Casimir bounds for a Heisenberg magnet on a graph of seven sites and eleven bonds

Site i has spin sᵢ and spin vector Sᵢ (ħ = 1). Enclose the lowest eigenvalue E₀ of
  (a) H = S₁·S₂ + S₁·S₃ + S₂·S₃ + S₂·S₄ + S₂·S₅ + S₃·S₅ + S₃·S₆ + S₄·S₅ + S₅·S₆ + S₅·S₇ + S₆·S₇, with all spins 1/2
  (b) H = 3S₁·S₂ + 5S₁·S₃ + 5S₂·S₃ + 5S₂·S₄ + 3S₂·S₅ + 3S₃·S₅ + 3S₃·S₆ + 3S₄·S₅ + S₅·S₆ + 5S₅·S₇ + 5S₆·S₇, with all spins 3/2

Bounds are rounded outwards (lower ones down, upper ones up). Percentages come from the rounded numbers as printed.

(a) Giving each term its own lowest eigenvalue, E₀ ≥ −33/4. Larger blocks can do better, and the addition of angular momenta solves some of them.

If the spins of two groups of sites add up to p ≥ q, the scalar product of their spin vectors is at least −q(p + 1). Allowing stars (a site with some of its neighbours), write H as the sum of the left sides in
  (1/2)S₁·(S₂ + S₃) ≥ −(1/2)·(1/2)·2 = −1/2
  (1/2)S₂·(S₁ + S₃ + S₄ + S₅) ≥ −(1/2)·(1/2)·3 = −3/4
  (1/2)S₃·(S₁ + S₂ + S₅ + S₆) ≥ −3/4
  (1/2)S₄·(S₂ + S₅) ≥ −1/2
  (1/2)S₅·(S₂ + S₃ + S₄ + S₆ + S₇) ≥ −(1/2)·(1/2)·(7/2) = −7/8
  (1/2)S₆·(S₃ + S₅ + S₇) ≥ −(1/2)·(1/2)·(5/2) = −5/8
  (1/2)S₇·(S₅ + S₆) ≥ −1/2
The shared terms add up: 1/2 + 1/2 = 1 for S₁·S₂, S₁·S₃, S₂·S₃, S₂·S₄, S₂·S₅, S₃·S₅, S₃·S₆, S₄·S₅, S₅·S₆, S₅·S₇, S₆·S₇. So E₀ ≥ −9/2 = −4.5.

Over all pairs of a group with total spin S, Σ Sᵢ·Sⱼ = [S(S+1) − Σ sᵢ(sᵢ+1)]/2. Allowing fully connected groups, write H as the sum of the left sides in
  (1/2)S₅·(S₃ + S₇) ≥ −1/2
  (1/2)S₆·(S₃ + S₇) ≥ −1/2
  S₁·S₂ + S₁·S₃ + S₂·S₃ ≥ (3/4 − 3·(3/4))/2 = −3/4
  S₂·S₄ + S₂·S₅ + S₄·S₅ ≥ −3/4
  (1/2)[S₃·S₅ + S₃·S₆ + S₅·S₆] ≥ (1/2)(3/4 − 3·(3/4))/2 = −3/8
  (1/2)[S₅·S₆ + S₅·S₇ + S₆·S₇] ≥ −3/8
Here 1/2 + 1/2 = 1 for S₃·S₅, S₅·S₇, S₃·S₆, S₆·S₇, S₅·S₆. So E₀ ≥ −13/4 = −3.25. Allowing bipartite blocks (two groups with every bond between them) gains nothing.

For an upper bound, take 4a + 2b − 3c + d, where a = (1,2)(3,5)(6,7), b = (1,4)(2,3)(6,7), c = (2,4)(3,6)(5,7), d = (1,4)(3,7)(5,6) are products of singlets (↑↓ − ↓↑)/√2, with the free spin up. Between two of them, Sᵢ·Sⱼ is −3/4 or 3/4 times the overlap if their bonds link i to j in an odd or even number of steps, and otherwise 0. So
  ⟨a|H|a⟩ = (3/4)(−1 − 1 − 1) = −9/4
  ⟨a|b⟩ = −1/4, ⟨a|H|b⟩ = (−3/16)(−1 + 1 − 1 + 1 + 1 − 1 + 1 − 1) = 0
  ⟨a|c⟩ = −1/4, ⟨a|H|c⟩ = (−3/16)(−1 − 1 − 1 − 1 + 1 − 1 − 1) = 15/16
  ⟨a|d⟩ = −1/4, ⟨a|H|d⟩ = (−3/16)(−1 + 1 − 1 + 1 − 1 + 1 − 1) = 3/16
  ⟨b|H|b⟩ = (3/4)(−1 − 1) = −3/2
  ⟨b|c⟩ = −1/8, ⟨b|H|c⟩ = (−3/32)(1 − 1 − 1 − 1 + 1 − 1 − 1 − 1 + 1 − 1 − 1) = 15/32
  ⟨b|d⟩ = 1/4, ⟨b|H|d⟩ = (3/16)(−1 + 1 − 1 + 1 − 1 + 1 − 1) = −3/16
  ⟨c|H|c⟩ = (3/4)(−1 − 1 − 1) = −9/4
  ⟨c|d⟩ = 1/4, ⟨c|H|d⟩ = (3/16)(1 − 1 + 1 − 1 − 1 − 1 + 1) = −3/16
  ⟨d|H|d⟩ = (3/4)(−1) = −3/4
and ⟨H⟩ = [16·(−9/4) − 24·(15/16) + 8·(3/16) + 4·(−3/2) − 12·(15/32) + 4·(−3/16) + 9·(−9/4) − 6·(−3/16) − 3/4]/[16 + 16·(−1/4) − 24·(−1/4) + 8·(−1/4) + 4 − 12·(−1/8) + 4·(1/4) + 9 − 6·(1/4) + 1] = −357/124 ≤ −2.8790.

Hence −3.25 ≤ E₀ ≤ −2.8790, a gap of 13% of the trial energy's depth below the spectrum's mean (at 0). Numerically (uncertified) E₀ ≈ −2.9308, so the lower bound has 86% of the slack.

(b) Term by term, E₀ ≥ −615/4.

Allowing stars, write H as the sum of the left sides in
  2S₁·S₃ ≥ −2·(3/2)·(5/2) = −15/2
  (1/2)S₁·(S₂ + S₃) ≥ −(1/2)·(3/2)·4 = −3
  (5/2)S₂·(S₁ + S₃ + S₄ + S₅) ≥ −(5/2)·(3/2)·7 = −105/4
  (5/2)S₃·(S₁ + S₂ + S₅ + S₆) ≥ −105/4
  (5/2)S₄·(S₂ + S₅) ≥ −(5/2)·(3/2)·4 = −15
  (1/2)S₅·(S₂ + S₃ + S₄ + S₆ + S₇) ≥ −(1/2)·(3/2)·(17/2) = −51/8
  (1/2)S₆·(S₃ + S₅ + S₇) ≥ −(1/2)·(3/2)·(11/2) = −33/8
  (9/2)S₇·(S₅ + S₆) ≥ −(9/2)·(3/2)·4 = −27
Here 2 + 1/2 + 5/2 = 5 for S₁·S₃; 1/2 + 5/2 = 3 for S₁·S₂; 5/2 + 5/2 = 5 for S₂·S₃, S₂·S₄; 5/2 + 1/2 = 3 for S₂·S₅, S₃·S₅, S₃·S₆, S₄·S₅; 1/2 + 1/2 = 1 for S₅·S₆; 1/2 + 9/2 = 5 for S₅·S₇, S₆·S₇. So E₀ ≥ −231/2 = −115.5.

Allowing fully connected groups, write H as the sum of the left sides in
  2S₂·S₄ ≥ −15/2
  S₃·(S₅ + S₆) ≥ −(3/2)·4 = −6
  2S₃·(S₁ + S₂ + S₅ + S₆) ≥ −2·(3/2)·7 = −21
  4S₇·(S₅ + S₆) ≥ −4·(3/2)·4 = −24
  3[S₁·S₂ + S₁·S₃ + S₂·S₃] ≥ 3(3/4 − 3·(15/4))/2 = −63/4
  3[S₂·S₄ + S₂·S₅ + S₄·S₅] ≥ −63/4
  S₅·S₆ + S₅·S₇ + S₆·S₇ ≥ (3/4 − 3·(15/4))/2 = −21/4
Here 2 + 3 = 5 for S₂·S₄, S₁·S₃, S₂·S₃; 1 + 2 = 3 for S₃·S₅, S₃·S₆; 4 + 1 = 5 for S₅·S₇, S₆·S₇. So E₀ ≥ −381/4 = −95.25. Allowing bipartite blocks gains nothing.

For an upper bound, take the state with
  S₁ + S₅ + S₆ (spin 9/2) and S₃ + S₇ (spin 3) coupled to spin 3/2 up, with scalar product −33/2 and ⟨S₁ᶻ⟩ = ⟨S₅ᶻ⟩ = ⟨S₆ᶻ⟩ = 11/10, ⟨S₃ᶻ⟩ = ⟨S₇ᶻ⟩ = −9/10
  the singlet S₂·S₄ = −15/4
In a group of sites at its largest spin p, Sᵢ acts as sᵢ/p times the group's spin, and an inner bond gives sᵢsⱼ. The moments follow from a rule: if spins p and q are coupled to total spin S with Sᶻ = S, the first has the mean z component [S(S+1) + p(p+1) − q(q+1)]/(2S + 2). A bond between separate factors of the state gives ⟨Sᵢᶻ⟩⟨Sⱼᶻ⟩. This gives ⟨H⟩ = 5·(−11/4) + 5·(−15/4) + 3·(−11/4) + 3·(−11/4) + 9/4 + 5·(−11/4) + 5·(−11/4) = −297/4 = −74.25.

Hence −95.25 ≤ E₀ ≤ −74.25, a gap of 28% of the trial energy's depth below the spectrum's mean (at 0). Numerically E₀ ≈ −80.5356, so the lower bound has 70% of the slack.